Weighted clusters for a compass–Heisenberg-type model on the hyperkagome lattice, K = (1, 1, 1), J = 1

Spins 1/2 with Pauli matrices σ = (X, Y, Z) sit on the infinite hyperkagome lattice (corner-sharing triangles in three dimensions). Its 3D cell has six sites (A1, A2, B1 to B4), and B2(1,0,1) is B2 shifted by (1,0,1) cells. Each cell's twelve bonds form three symmetry classes:
class 1, K₁ = 1: x-bonds A1–B1, A1–B4, A2–B2(1,0,1), A2–B3 (making three-site paths)
class 2, K₂ = 1: y-bonds A1–B2, A1–B3; z-bonds A2–B1(1,0,0), A2–B4(0,−1,0) (making three-site paths)
class 3, K₃ = 1: y-bonds B1–B2(0,0,1), B3–B4(0,−1,0); z-bonds B1–B3, B2–B4 (making chains)
H = Σ K σᵞᵢσᵞⱼ + J Σ σᵢ·σⱼ counts each bond once, with J = 1. Here γ is the bond's own axis. Bound the ground-state energy per site, e.

Bounds are rounded outwards (lower ones down, upper ones up). Gaps and percentages come from the printed numbers.

Let k₁, k₂, k₃ be the means of ⟨σᵞσᵞ⟩ over each class and c₁, c₂, c₃ those of ⟨σ·σ⟩ over each class. Then e = (2/3)k₁ + (2/3)k₂ + (2/3)k₃ + (2/3)c₁ + (2/3)c₂ + (2/3)c₃. A symmetry that permutes the bonds' axes permutes X, Y and Z with them, by a rotation that includes time reversal if the permutation is odd. One bond is diagonal in Bell states, with levels −4, 0, 2, 2. Term by term, e ≥ −2 × 4 = −8.0000.

Any state bounds e from above. These repeat a unit along the given cell vectors, perhaps with commuting or disjoint gates on top, so that interval arithmetic can evaluate them on the infinite lattice.
optimized unit | repeated by | e ≤
24 unentangled spins | (1,1,0) (1,0,1) (0,2,2) | −1.7859
18 spins with 36 commuting gates exp(−iθSᶻSᶻ), one a bond, in local axes | (1,1,0) (1,0,1) (1,−1,−1) | −2.2665
two 9-site clusters | (1,1,0) (1,0,1) (1,−1,−1) | −2.1812
one 15-site and one 9-site cluster joined by four 4-site and one 3-site gate | (1,2,1) (1,1,−1) (1,0,1) | −2.3596

For Anderson's cluster bound, spread one cell's total couplings, 4 for k₁, 4 for k₂, 4 for k₃, 4 for c₁, 4 for c₂ and 4 for c₃, over the matching terms in a cluster, to make an operator W. Averaged over its symmetry copies, ⟨W⟩ = 6e in the ground state, so e ≥ λ/6 for its lowest eigenvalue λ. The weights can be tuned, and other terms added with weights that cancel over equivalent places, since neither changes that average. These are six of 47 clusters tried with tuned weights, each the best trade-off of bound and simplicity in its size range, except V, picked as a weaker contrast:
I, B1 with its four neighbours: B1, A1, B3, A2(−1,0,0), B2(0,0,1)
II, B1 with its four neighbours and two further sites: B1, A1, B3, A2(−1,0,0), B2(0,0,1), B4, B2
III, B1 with its four neighbours and four further sites: B1, A1, B3, A2(−1,0,0), B2(0,0,1), B4, B2, B4(0,0,1), A1(0,0,1)
IV, B1 with its four neighbours and six further sites: B1, A1, B3, A2(−1,0,0), B2(0,0,1), B4(−1,−1,0), B3(−1,0,0), B4, B2, B4(0,0,1), A1(0,0,1)
V, A1 with its four neighbours and six further sites: A1, B1, B4, B2, B3, A2(−1,0,0), A2(0,1,0), B2(0,0,1), B3(0,1,0), A2, A2(−1,0,−1)
VI, A1 with its four neighbours and eight further sites: A1, B1, B4, B2, B3, A2(−1,0,0), A2(0,1,0), B2(0,0,1), B3(0,1,0), A2, A2(−1,0,−1), B1(0,0,−1), B4(0,−1,0)

The table has certified lower bounds on e, with the number of free weights in brackets. The gap is from a row's best bound to the best trial state's energy, relative to that energy's magnitude, 2.3596.
cluster | sites | bonds by class | equal weights | tuned weights | added pair terms | added four-site terms | gap | seconds
I | 5 | 2+2+2 | −2.8261 | −2.7996 (6) | −2.7982 (12) | none free | 19% | 0.1
II | 7 | 3+3+3 | −2.8217 | −2.7236 (12) | −2.7078 (27) | not run | 15% | 0.3
III | 9 | 4+4+4 | −2.8132 | −2.6830 (18) | −2.6612 (51) | not run | 13% | 2
IV | 11 | 5+5+5 | −2.8100 | −2.6328 (24) | −2.6202 (87) | not run | 11% | 13
V | 11 | 6+4+4 | −3.1021 | −2.6864 (8) | −2.6781 (22) | not run | 13% | 2
VI | 13 | 6+6+6 | −2.8033 | −2.6028 (12) | −2.5959 (36) | not run | 10% | 24
On VI, tuned weights close 45% of the gap from −2.8033 and added pair terms 1.6%. The 9 sites of III beat the 11 of V by 0.0169.

Number the sites of VI from 1 to 13. Each row's terms share its weight evenly.
for | terms | equal weight | mean in a ground state of that W | tuned weight
k₁ | 1–2, 1–3 | 4/3 | −0.427 | 2.54
k₁ | 4–11, 5–10 | 4/3 | −0.122 | 1.28
k₁ | 6–8, 7–9 | 4/3 | −0.960 | 0.18
k₂ | 1–4, 1–5 | 4/3 | −0.500 | 2.46
k₂ | 2–6, 3–7 | 4/3 | −0.189 | 1.18
k₂ | 10–13, 11–12 | 4/3 | −0.952 | 0.36
k₃ | 2–5, 3–4 | 4/3 | −0.466 | 1.85
k₃ | 2–8, 3–9 | 4/3 | −0.182 | 1.5
k₃ | 4–12, 5–13 | 4/3 | −0.249 | 0.65
c₁ | 1–2, 1–3 | 4/3 | −0.795 | 2.6
c₁ | 4–11, 5–10 | 4/3 | 0.221 | 0.74
c₁ | 6–8, 7–9 | 4/3 | −2.916 | 0.66
c₂ | 1–4, 1–5 | 4/3 | −1.036 | 2.69
c₂ | 2–6, 3–7 | 4/3 | 0.028 | 0.79
c₂ | 10–13, 11–12 | 4/3 | −2.882 | 0.52
c₃ | 2–5, 3–4 | 4/3 | −0.955 | 2.38
c₃ | 2–8, 3–9 | 4/3 | −0.002 | 0.74
c₃ | 4–12, 5–13 | 4/3 | −0.232 | 0.88
Equal weights let c₁ be −2.916 on 6–8 but 0.221 on the equivalent 4–11. Tuning gives these two terms the weights 0.33 and 0.37, and both means become −0.833 in a mixture of the tuned W's lowest states. With these rounded weights, interval Cholesky factorization proves W ≥ −15.6225, so e ≥ −2.6038. The table's −2.6028 comes from a separate certificate, with the weights tuned to seven decimals.

That optimum still tells apart operators that the lattice makes equivalent. Added terms equalize the set below, the best of up to four tried, using one of the 24 further free weights.
added terms | mean beforehand | weight
Z₁Z₈, Z₁Z₉ | −0.018 | 0.129
Y₂Y₁₀, Y₃Y₁₁ | −0.158 | −0.129
The 18 earlier weights are now 2.38, 1.4, 0.22, 2.584, 1.018, 0.398, 1.88, 1.416, 0.704, 2.622, 0.774, 0.604, 2.663, 0.786, 0.551, 2.372, 0.701, 0.927. With this rounding, W ≥ −15.6055, so e ≥ −2.6010, a gain of 0.0028. The table's −2.5959 comes from a separate certificate, with all 36 free weights tuned to seven decimals.

The best lower bound is the table's entry for VI with added pair terms, whose certificate isn't printed. So −2.5959 ≤ e ≤ −2.3596, which is 0.5737 to 0.8100 below the unentangled state's −1.7859. Diagonalizing 12 sites with periods (1,1,0) (1,0,1) (0,1,1) gives an uncertified −2.5100.
uncertified mean | optimum of cluster VI | best trial state | difference × coefficient in e
k₁ | −0.3839 | −0.2795 | 0.0696
k₂ | −0.4798 | −0.5624 | −0.0551
k₃ | −0.3998 | −0.3827 | 0.0114
c₁ | −0.8161 | −0.6169 | 0.1328
c₂ | −1.0171 | −1.0867 | −0.0464
c₃ | −0.7970 | −0.6112 | 0.1239
The last column adds up to 0.2362, which differs from cluster VI's gap of 0.2363 owing to rounding.

Retuning cluster IV, without added terms, at other values of J gives these bounds, beside some of its uncertified means:
J | e ≥ | c₁ | c₂ | c₃
0.25 | −1.3771 | −0.53 | −1.14 | −0.54
0.5 | −1.7686 | −0.56 | −1.16 | −0.74
0.75 | −2.1923 | −0.63 | −1.14 | −0.84
1.25 | −3.0824 | −0.67 | −1.13 | −0.92
1.5 | −3.5376 | −0.68 | −1.12 | −0.94
2 | −4.4578 | −0.68 | −1.12 | −0.96
Used as a trial state at another J, the original ground state has energy e + ((2/3)c₁ + (2/3)c₂ + (2/3)c₃)(J − 1), which can't be below that row's bound. Since e ≤ −2.3596, J = 2 gives (2/3)c₁ + (2/3)c₂ + (2/3)c₃ ≥ (−4.4578 + 2.3596)/1 ≥ −2.099 and J = 0.25 gives (2/3)c₁ + (2/3)c₂ + (2/3)c₃ ≤ (−1.3771 + 2.3596)/(−0.75) ≤ −1.310.